Sum-rule bounds on the π polarizability of ClCHCH₂

C₂H₃Cl is the planar all-trans zigzag Cl–CH–CH₂, numbered 1 to 3 in that order. Its chain bonds lie in the yz plane at ±30° to +y, with the even atoms towards +z, and all its angles are 120°. It has Cl1–C2 = 1.74, C2–C3 = 1.34 and C–H = 1.09 Å. Ĥ is the Coulomb Hamiltonian of 4 π electrons (28 more are frozen) in 3 orbitals: π₁² π₂² of Hartree–Fock (RHF) in cc-pVDZ, and the virtual π combination closest to the STO-3G space. Its rounded integrals define a finite-basis problem, not the continuum one. Energies are in Eh, with totals counted from E(RHF) = −536.960 Eh. The Fock levels are π₁ −0.508 (70% on Cl1), π₂ −0.367 (41% on C3) and π₃ 0.262 (50% on C3). Percentages are uncertified weights of orbitals on atoms and, below, of vectors in excitations i → a of the RHF determinant (only the largest are listed).

ψ is the lowest of 6 ¹A′ states (in Cs). An excited state n, at ω above it, has strength s = |⟨n|Y|ψ⟩|², where Y sums the electrons' coordinates. Bound α_yy = 2Σs/ω, and likewise α_zz, in atomic units, from the sums m_k = Σsωᵏ, which are expectation values in ψ, and a sharp floor under ω. Bounds are rounded outwards. Widths are taken from the printed bounds; other table entries, intermediate steps and diagnostics use unrounded values.

Y takes ψ into 5 excited ¹A′ states, as 99.5% π₂ → π₃. The lowest (98% π₂ → π₃) has ω ≥ Δ = 0.459. Both ψ and Δ come from an untimed diagonalization, and are then verified. The sums are m₀ = 1.90969, m₁ = 0.882255, m₂ = 0.408461 and m₃ = 0.189920. Putting every ω at Δ gives Unsöld's α_yy ≤ 2m₀/Δ = 3.8194/0.459 ≈ 8.33. The mean is a₁ = m₁/m₀ = 0.46199, so by convexity α_yy ≥ 3.8194/0.46199 ≈ 8.267. With the variance b₁² = m₂/m₀ − a₁² ≈ 0.00046, the worst case is a 2×2 matrix with elements a₁, b₁ and a* that has one level at Δ. That needs a* = 0.459 + 0.00046/(0.46199 − 0.459) ≈ 0.61, so α_yy ≤ 3.8194/(0.46199 − 0.00046/0.6114) ≈ 8.281. From m₃ the true element is a₂ ≈ 0.9364, and 3.8194/(0.46199 − 0.00046/0.9364) > 8.2759 is a lower bound again. In general the sums through m_2k fix k Lanczos steps, and α_yy = 2m₀/(a₁ − b₁²/(a₂ − b₂²/…)). As the derivatives of 1/ω alternate in sign, this is too low when cut off after a_k (Gauss), and too high when closed by the a* that puts a pole at Δ (Radau):
k | a_k | b_k | a* | α_yy ≥ | ≤ | width/middle
1 | 0.4620 | 0.02134 | 0.6114 | 8.267 | 8.281 | 0.17%
2 | 0.9364 | 0.4434 | 1.064 | 8.2759 | 8.2782 | 0.028%
3 | 1.223 | 0.2351 | 0.8052 | 8.27778 | 8.27793 | 0.0018%

The 3 steps take 0.4 ms. At k = 2, Gauss puts the rounded strengths 1.906 at 0.461 and 0.004 at 0.937, and Radau 1.854 at 0.459, 0.056 at 0.555 and 0.0004 at 1.448. The uncertified spectrum's main lines are 1.86 at 0.459 (98% π₂ → π₃) and 0.0436 at 0.560 (95% π₁ → π₃). Radau's pole at Δ gives 98% of its bound, and the real level 98% of α_yy. The upper side has 11% of the unrounded slack. The oscillator strengths sum to 2m₁ = 1.76, against 4 active electrons.

Z takes ψ into 5 excited ¹A′ states, as 59% π₁ → π₃ and 41% π₂ → π₃. The lowest (98% π₂ → π₃) has ω ≥ Δ = 0.459. Here m₀ = 0.5433, so α_zz ≤ 1.087/0.459 ≈ 2.37, and then:
k | a_k | b_k | a* | α_zz ≥ | ≤ | width/middle
1 | 0.5326 | 0.04927 | 0.4920 | 2.040 | 2.060 | 0.98%
2 | 0.6171 | 0.3199 | 1.277 | 2.0555 | 2.0579 | 0.12%
3 | 1.392 | 0.2487 | 0.9946 | 2.05759 | 2.05771 | 0.0058%

By each table's last row, the difference α_yy − α_zz lies in [6.22007, 6.22034], and its sign is settled at k = 1. At a frequency ν < 0.459, 2/ω becomes 1/(ω − ν) + 1/(ω + ν). At k = 3, the ν² coefficient of α_yy lies in [38.9731, 38.9814], and α_yy(ν) in:
ν | k = 1 | k = 2 | k = 3
0.14 | [9.103, 9.125] | [9.1160, 9.1203] | [9.11948, 9.11985]
0.28 | [13.067, 13.149] | [13.108, 13.134] | [13.1276, 13.1313]
0.41 | [38.9, 40.6] | [39.54, 40.41] | [40.08, 40.35]

Changing Cl1–C2 from 1.74 Å, with new orbitals:
Cl1–C2 | Δ | m₀ | a₁ | b₁ | α_yy at k = 1 | at k = 3
1.50 Å | 0.441 | 2.278 | 0.4426 | 0.0234 | [10.292, 10.310] | [10.3046, 10.3047]
1.90 Å | 0.467 | 1.751 | 0.4717 | 0.0220 | [7.422, 7.436] | [7.43318, 7.43337]
2.10 Å | 0.474 | 1.620 | 0.4799 | 0.0229 | [6.753, 6.768] | [6.76471, 6.76489]

So α_yy falls at each step from 1.50 Å to 2.10 Å.